Ground state of a quantum tree with twelve Dirichlet ends

The wires are AB, AC, BD, DE, DG, EF, FH, FI, IJ, IK, IL, LM, AO, BO, CO, CO, EO, GO, GO, JO, JO, KO, KO, LO of length 1. On each, the Hamiltonian is −d²/dx². At an end marked O, ψ = 0. At the vertices A to M, ψ is continuous and its outgoing slopes add up to zero. Bound the lowest level λ₁.

Bounds are rounded outwards (lower ones down, upper ones up), and the tabulated energies are rounded up. Gaps come from the printed bounds.

The total length is 24, and cutting FH or LM would isolate a part from O, so rearrangement onto an interval with one free end gives λ₁ ≥ π²/2304 ≥ 0.00428.

The torsion function w solves −w″ = 1. Its vertex values, named after the vertices, obey Σ(own − neighbour's)/ℓ = Σℓ/2, summed over a vertex's wires, of lengths ℓ:

6A − 2B − 2C = 3
−2A + 6B − 2D = 3
−2A + 6C = 3
−2B + 6D − 2E − 2G = 3
−2D + 6E − 2F = 3
−2E + 6F − 2H − 2I = 3
−2D + 6G = 3
−2F + 2H = 1
−F + 4I − J − K − L = 2
−2I + 6J = 3
−2I + 6K = 3
−2I + 6L − 2M = 3
−2L + 2M = 1

So (A, B, C, D, E, F, G, H, I, J, K, L, M) = (615, 764, 424, 1020, 1080, 1563, 559, 1782, 1170, 609, 609, 1023, 1242)/438.

wire | ℓ | w, with x from the first end | maximum | ∫w | ∫w²
AB | 1 | 205/146 + 184x/219 − x²/2 | 1.757 at x = 184/219 | 1.658 | 2.758
AC | 1 | 205/146 + 14x/219 − x²/2 | 1.406 at x = 14/219 | 1.269 | 1.629
BD | 1 | 382/219 + 475x/438 − x²/2 | 2.329 at D | 2.120 | 4.524
DE | 1 | 170/73 + 93x/146 − x²/2 | 2.532 at x = 93/146 | 2.481 | 6.156
DG | 1 | 170/73 − 121x/219 − x²/2 | 2.329 at D | 1.886 | 3.650
EF | 1 | 180/73 + 117x/73 − x²/2 | 3.568 at F | 3.100 | 9.716
FH | 1 | 521/146 + x − x²/2 | 4.0685 at H | 3.902 | 15.246
FI | 1 | 521/146 − 29x/73 − x²/2 | 3.568 at F | 3.203 | 10.329
IJ | 1 | 195/73 − 57x/73 − x²/2 | 2.671 at I | 2.114 | 4.608
IK | 1 | 195/73 − 57x/73 − x²/2 | 2.671 at I | 2.114 | 4.608
IL | 1 | 195/73 + 12x/73 − x²/2 | 2.685 at x = 12/73 | 2.587 | 6.702
LM | 1 | 341/146 + x − x²/2 | 2.836 at M | 2.669 | 7.146
AO | 1 | 205/146 − 66x/73 − x²/2 | 1.404 at A | 0.785 | 0.783
BO | 1 | 382/219 − 545x/438 − x²/2 | 1.744 at B | 0.955 | 1.168
CO | 1 | 212/219 − 205x/438 − x²/2 | 0.9680 at C | 0.567 | 0.401
CO | 1 | 212/219 − 205x/438 − x²/2 | 0.9680 at C | 0.567 | 0.401
EO | 1 | 180/73 − 287x/146 − x²/2 | 2.466 at E | 1.316 | 2.240
GO | 1 | 559/438 − 170x/219 − x²/2 | 1.276 at G | 0.721 | 0.658
GO | 1 | 559/438 − 170x/219 − x²/2 | 1.276 at G | 0.721 | 0.658
JO | 1 | 203/146 − 65x/73 − x²/2 | 1.390 at J | 0.779 | 0.769
JO | 1 | 203/146 − 65x/73 − x²/2 | 1.390 at J | 0.779 | 0.769
KO | 1 | 203/146 − 65x/73 − x²/2 | 1.390 at K | 0.779 | 0.769
KO | 1 | 203/146 − 65x/73 − x²/2 | 1.390 at K | 0.779 | 0.769
LO | 1 | 341/146 − 134x/73 − x²/2 | 2.336 at L | 1.251 | 2.021

For a positive function, the least value of −w″/w is a lower bound (Barta), so λ₁ ≥ 1/max w ≥ 0.2457. As a trial state, w gives λ₁ ≤ ∫w/∫w² ≈ 39.10/88.48, at most 0.4420.

Grounding one more vertex (ψ = 0 there) gives a lowest level of at most λ₂. The new torsion function peaks at 4.006 for A, 3.872 for B, 4.052 for C, 3.478 for D, 18/7 for E, 75/34 for F, 3.921 for G, 2.517 for H, 53/22 for I, 179/48 for J, 179/48 for K, 3.534 for L and 3.822 for M. With F grounded it has A = 54/41, B = 62/41, C = 77/82, D = 141/82, E = 44/41, G = 44/41, H = 1/2, I = 24/17, J = 33/34, K = 33/34, L = 29/17, M = 75/34 and peaks at M, so Barta gives λ₂ ≥ 0.453.

With more digits, the energy of w is 39.103/88.476 ≈ 0.44196, and its variance is 24/88.476 − 0.44196² ≈ 0.07593. Temple's bound is 0.44196 − 0.07593/(0.453 − 0.44196), which leaves nothing. Each further step solves −v″ = w and replaces w by v. The table gives its energy and variance, and Temple's bound both with λ₂ ≥ 0.453 and with λ₂ ≥ 0.731, which an exact count of levels proves.

step | upper | variance | lower, with 0.453 | with 0.731 | smaller gap/upper | time so far
1 | 0.4420 | 0.07593 | no bound | 0.1792 | 59% | <1 ms
2 | 0.39928 | 0.004377 | 0.3178 | 0.3860 | 3.3% | 3 ms
3 | 0.39314 | 0.00071 | 0.3812 | 0.3910 | 0.54% | 6 ms
4 | 0.392012 | 0.000134 | 0.38981 | 0.39161 | 0.10% | 9 ms